Inner projections for two anyons with statistics parameter 1/2 in a trap, with Lorentzian repulsion

Two anyons in a plane gain the phase exp(iπα), α = 1/2, on exchange, and their wavefunction vanishes at contact. They have H = ½(p₁² + p₂² + r₁² + r₂²) + V in oscillator units, with V = 10/(4 + r²) at distance r. E is the lowest level with relative angular momentum −2 + α and an unexcited centre of mass.

Bounds are rounded outwards (lower ones down, upper ones up). Gaps come from the printed numbers.

Write the state as f(r) times the free r^(3/2) exp(−r²/4). On f, H = 7/2 + K + V, and means ⟨…⟩ have the weight r⁴ exp(−r²/2). Here Krᵏ = k rᵏ − k(k + 3) rᵏ⁻², so Kr² = −10 + 2r² and Kr³ = −18r + 3r³. Its levels are 0, 2, 4, … ⟨Krᵏ⟩ = 0 and ⟨r⟩ = μ = (8/3)√(2/π) ≈ 2.127692 give ⟨r²⟩ = 5, ⟨r³⟩ = 6μ, ⟨r⁴⟩ = 35, ⟨r⁵⟩ = 48μ, ⟨r⁶⟩ = 315, ⟨r⁷⟩ = 480μ and ⟨r⁸⟩ = 3465.

Schwarz's inequality gives V ≥ |g⟩⟨g|/⟨g²/V⟩ for any g. Choosing g = (K − ε)f makes this weaker repulsion solvable: it lifts as many of K's levels above ε as the quadratic form G = ⟨fg⟩ + ⟨g²/V⟩ has negative directions. Try f = 1, with Kf = 0 and 1/V = (4 + r²)/10:
⟨(4 + r²)f²⟩ = ⟨4 + r²⟩ = 4 + 5 = 9.
So G = (9/10)ε² − ε, negative from 0 to 1.111. Hence E − 7/2 ≥ 1.111.

At ε = 1.166, one level must be lifted:
f = 1 + 0.13r² − 0.011r³
g = −2.466 + 0.198r + 0.10842r² − 0.020174r³
⟨fg⟩ ≈ ⟨−2.466 + 0.198r − 0.21216r² + 0.032692r³ + 0.0119166r⁴ − 0.00381524r⁵ + 0.000221914r⁶⟩ ≈ −2.59083
⟨g²/V⟩ ≈ ⟨2.43246 − 0.390614r + 0.409906r² − 0.0406806r³ − 0.0480459r⁴ + 0.0124934r⁵ + 0.000539395r⁶ − 0.000437453r⁷ + 0.000040699r⁸⟩ ≈ 2.59005.
G ≈ −0.00078 < 0, so E − 7/2 ≥ 1.166. Bazley's projection on 1, 2, 4, 8 and 16 of K's eigenfunctions gives 1.111, 1.1629, 1.16636, 1.16646986 and 1.166470796.

Building f from the first n of 1, r², r³, …, with Rayleigh–Ritz in the same, encloses E − 7/2. Gaps are relative to V's shift of this level, about 1.17.
n | lower | upper | gap | time
2 | 1.1629 | 1.1676 | 0.40% | 9 ms
3 | 1.16637 | 1.16649 | 0.010% | 40 ms
4 | 1.1664680 | 1.1664712 | 0.00027% | 10 ms
6 | 1.16647015 | 1.16647084 | 5.9×10⁻⁵% | 20 ms
8 | 1.1664707943 | 1.1664707974 | 2.6×10⁻⁷% | 30 ms
So, with Bazley's lower bound, 4.666470796 ≤ E ≤ 4.6664707974.